The first electron miniband of a CdZnSe/ZnSe superlattice with three layers in 9 nm

At zero in-plane momentum, an electron's envelope u(z) has H = −(d/dz) p (d/dz) + V, with p = (38.1/m) meV nm² for a relative mass m. These model layers repeat without end:

layer | material | d (nm) | V (meV) | m
1 | ZnSe | 2 | 250 | 0.16
2 | Cd0.3Zn0.7Se | 5 | 0 | 0.14
3 | Cd0.15Zn0.85Se | 2 | 120 | 0.15

Enclose miniband 1 for all Bloch vectors, in meV.

All bounds are rounded outwards (lower ones down, upper ones up). Widths, gaps and percentages come from the printed bounds.

A free (Neumann) cut lets u jump, so it can only lower the levels. A hard (Dirichlet) one forces u = 0, and can only raise them. Neither leaves any dependence on the Bloch vector. Cutting all three interfaces leaves boxes with levels V + p(jπ/d)², from j = 0 if free and j = 1 if hard. Here p ≈ 238.1, 272.1, 254.0 and pπ²/d² ≈ 587.5, 107.4, 626.7. Rounded outwards, the free levels start 0, 107 and the hard ones 108, 430.

Each level is certified by a count. A layer's solution with end values u and w gives ⟨H − E⟩ = a(u² + w²) − 2buw, where q = √(|E − V|/p), a = pq cot qd and b = pq/sin qd (hyperbolic if E < V). Adding these forms gives an exact Schur complement, a cyclic matrix in which neighbouring interfaces couple by −b (the last by +b if u is antiperiodic). So the levels below E number Σ ⌊qd/π⌋, over layers with E > V, plus that matrix's negative pivots (Wittrick–Williams).

By Floquet theory the bottom of miniband 1 is the first periodic level. At E = 42.2, with p and q unrounded in the later columns:

layer | E − V | q | qd | a | b
1 | −207.8 | 0.9342 | 1.868 | 233.31 | 70.36
2 | 42.2 | 0.3938 | 1.969 | −45.07 | 116.26
3 | −77.8 | 0.5534 | 1.107 | 175.07 | 104.35

From the interface before layer 1, the diagonal is 408.38, 188.24, 130.00 and the corner entry −104.35. These rounded entries have pivots 408, 176, 1.0, of the same signs as the exact ones, so the count is 0 + 0 = 0 and the bottom is above 42.2.

The top of miniband 1 is the first antiperiodic level. At E = 47.3:

layer | E − V | q | qd | a | b
1 | −202.7 | 0.9226 | 1.845 | 230.95 | 71.20
2 | 47.3 | 0.4169 | 2.085 | −64.02 | 130.27
3 | −72.7 | 0.5350 | 1.070 | 172.13 | 105.65

From the interface before layer 1, the diagonal is 403.08, 166.93, 108.11 and the corner entry 105.65. These rounded entries have pivots 403, 154, −0.28, of the same signs as the exact ones, so the count is 0 + 1 = 1 and the top is below 47.3.

Bisecting on the same count gives the levels for each choice of cut:

cut at | bottom ≥ | top ≤ | excess over the last row's width | time
every interface | 0 | 108 | 2064% | –
middle of layer 1 only | 40.86 | 48.69 | 57% | 22 ms on average
middle of layer 2 only | 39.6 | 138.5 | 1882% | –
middle of layer 3 only | 35.6 | 53.8 | 265% | –
no cut | 42.29 | 47.28 | – | 19 ms

The free cut in layer 1 loses about 1.4 at the bottom. Adding γu² just after it and subtracting γu² just before it changes nothing in the uncut crystal, but makes the bound 41.91 at γ = 50, 42.29 at γ = 99 and 33.36 at γ = 200 meV nm. These γ are chosen from the uncut crystal's edge state, as about half, once and twice its p(du/dz)/u ≈ 99.5 there.

With no cut, the bottom is also at most 42.30 and the top at least 47.27, so the width lies in [4.97, 4.99]. Miniband 2 starts in [146.23, 146.24], so the gap above lies in [98.95, 98.97].